Quantum bond vibrations in a C₂₆H₁₆ skeleton with six six-membered rings

In a Su–Schrieffer–Heeger model without Coulomb terms, 26 π electrons in all, each of spin ½, move on 26 carbon atoms, bonded along 1–2–3–4–5–6–7–8–9–10–11–12–13–14–1, 4–13, 5–10, 7–22–21–20–19–8, 11–18–17–16–15–12, 19–26–25–24–23–20. The one-electron matrix h has −t on each of the 31 bonds, and each t is the coordinate of its own untruncated oscillator, with the potential (t − 1)²/κ and the quantum ω. In units of an unstrained bond's hopping, κ = 0.8 and ω = 0.1. Enclose the ground energy E, counted from the free oscillators' zero-point energy.

Bounds are rounded outwards (lower ones down, upper ones up), and both terms of a bond's energy are rounded so as to lower it. The tables' gaps come from the printed numbers.

At t = 1, det(x + h) = (x² − 2)(x²⁴ − 29x²² + 361x²⁰ − 2541x¹⁸ + 11222x¹⁶ − 32643x¹⁴ + 63914x¹² − 84600x¹⁰ + 74894x⁸ − 43110x⁶ + 15271x⁴ − 2981x² + 242). The occupied Hückel levels are −2.576, −2.359, −1.973, −1.941, −1.594, −1.414, −1.312, −1.272, −1.090, −0.877, −0.789, −0.637, −0.522, which before rounding give −36.715. A Lewis structure that doubles 1–14, 2–3, 4–13, 5–10, 6–7, 8–9, 11–18, 12–15, 16–17, 19–26, 20–23, 21–22, 24–25, at t = 1.8, gives E ≤ −13·2.8 = −36.4.

At any geometry the electrons' energy is at least −tr|X|, with X = h − μ, and tr|X| ≤ tr(A + XA⁻¹X)/2 for every matrix A > 0. That is quadratic in the t's, so H lies above a set of softened harmonic oscillators. For μ = 0 and a diagonal A, each atom adds −A/2. A bond gains −ct², with c the mean of 1/A on its two atoms, and its ground energy is −c/(1 − κc) + (ω/2)(√(1 − κc) − 1).
A = 2.4, as in McClelland's bound, gives E ≥ −26·1.2 − 31(0.625 + 0.0092) = −50.8602. Better, take A = 2.2 on the 16 atoms with two bonds and 2.6 on the ten atoms with three bonds:
ten bonds of type 2–2: c = 5/11, 1 − κc = 7/11, energy −0.7143 − 0.0102
twelve bonds of type 2–3: c = 60/143, 1 − κc = 95/143, energy −0.6316 − 0.0093
nine bonds of type 3–3: c = 5/13, 1 − κc = 9/13, energy −0.5556 − 0.0084
So E ≥ −(16·2.2 + 10·2.6)/2 − 10·0.7245 − 12·0.6409 − 9·0.564 = −50.6118.

From above, relaxing the bonds to t = 1 + κp, with p the bond order, moves the levels to −3.71, −3.43, −2.97, −2.90, −2.37, −2.07, −1.93, −1.86, −1.60, −1.38, −1.23, −0.99, −0.87, at an elastic cost of 8.961. From the unrounded levels, that determinant gives E ≤ −45.639, and mixing in states with one phonon and one electron–hole pair gives E ≤ −45.743 (70 ms). The unrounded levels' HOMO–LUMO gap goes from 1.045 to 1.741. The tables give upper minus lower bound relative to the upper bound's gain over Hückel, here 9.028. The choice A = |X|, with μ at the Fermi level, makes the inequality exact at one geometry. At the relaxed one its diagonal is 2.03, 2.03, 1.99, 2.27, 2.27, 1.91, 2.30, 2.27, 1.92, 2.26, 2.27, 2.27, 2.27, 1.99, 1.99, 2.03, 2.03, 1.99, 2.27, 2.30, 1.97, 1.97, 1.98, 2.03, 2.03, 1.99. The first two rows are worked above, and each later bound is a separate certificate with a full matrix A.
A | E ≥ | gap
a number | −50.8602 | 57%
by number of bonds | −50.6118 | 54%
|X| with every t ≈ 1.47 | −46.225 | 5.3%
|X| at the relaxed geometry | −46.054 | 3.4%
optimized (40 ms) | −46.050 | 3.4%

At the relaxed geometry the comparison potential touches the true one and is convex, so for classical nuclei that geometry is the global minimum (to 10⁻⁶ in energy). The optimized A leaves frequencies of 0.64 to 0.83 times ω. Against the determinant it loses 0.411, 0.88% of that in the potential's minimum and 99.12% in zero-point energy, while the phonon admixture gains 0.104. Uncertified:
bonds | Hückel p | relaxed t | mean t in the lower bound
1–2, 16–17 | 0.64 | 1.50 | 1.50
1–14, 2–3, 15–16, 17–18 | 0.69 | 1.56 | 1.55
3–4, 12–15, 13–14 | 0.61 | 1.49 | 1.48
4–5, 12–13 | 0.42 | 1.30 | 1.30
4–13, 11–12 | 0.56 | 1.47 | 1.46
5–6 | 0.64 | 1.53 | 1.52
5–10 | 0.53 | 1.43 | 1.42
6–7 | 0.60 | 1.48 | 1.48
7–8 | 0.52 | 1.44 | 1.43
7–22, 20–21 | 0.50 | 1.36 | 1.36
8–9 | 0.61 | 1.49 | 1.49
8–19 | 0.46 | 1.34 | 1.34
9–10 | 0.64 | 1.52 | 1.52
10–11 | 0.43 | 1.30 | 1.31
11–18 | 0.60 | 1.49 | 1.48
19–20 | 0.54 | 1.46 | 1.45
19–26 | 0.59 | 1.47 | 1.47
20–23 | 0.58 | 1.46 | 1.46
21–22 | 0.78 | 1.66 | 1.64
23–24, 25–26 | 0.70 | 1.57 | 1.57
24–25 | 0.62 | 1.49 | 1.48

one change | range of relaxed t | E ≥, relaxed A | E ≥, optimized A | E ≤ | gap
ω = 0.03 | as above | −45.764 | −45.764 | −45.672 | 1.0%
ω = 0.3 | as above | −46.881 | −46.849 | −45.921 | 10%
ω = 0.5 | as above | −47.708 | −47.624 | −46.071 | 17%
ω = 1 | as above | −49.775 | −49.472 | −46.370 | 32%
κ = 0.1 | 1.04 to 1.08 | −37.892 | −37.892 | −37.844 | 4.3%
κ = 0.2 | 1.08 to 1.16 | −39.065 | −39.064 | −38.974 | 4.0%
κ = 0.3 | 1.12 to 1.24 | −40.234 | −40.234 | −40.102 | 3.9%
κ = 1.2 | 1.42 to 2.01 | −50.691 | −50.684 | −50.262 | 3.1%
κ = 1.5 | 1.51 to 2.28 | −54.165 | −54.157 | −53.658 | 2.9%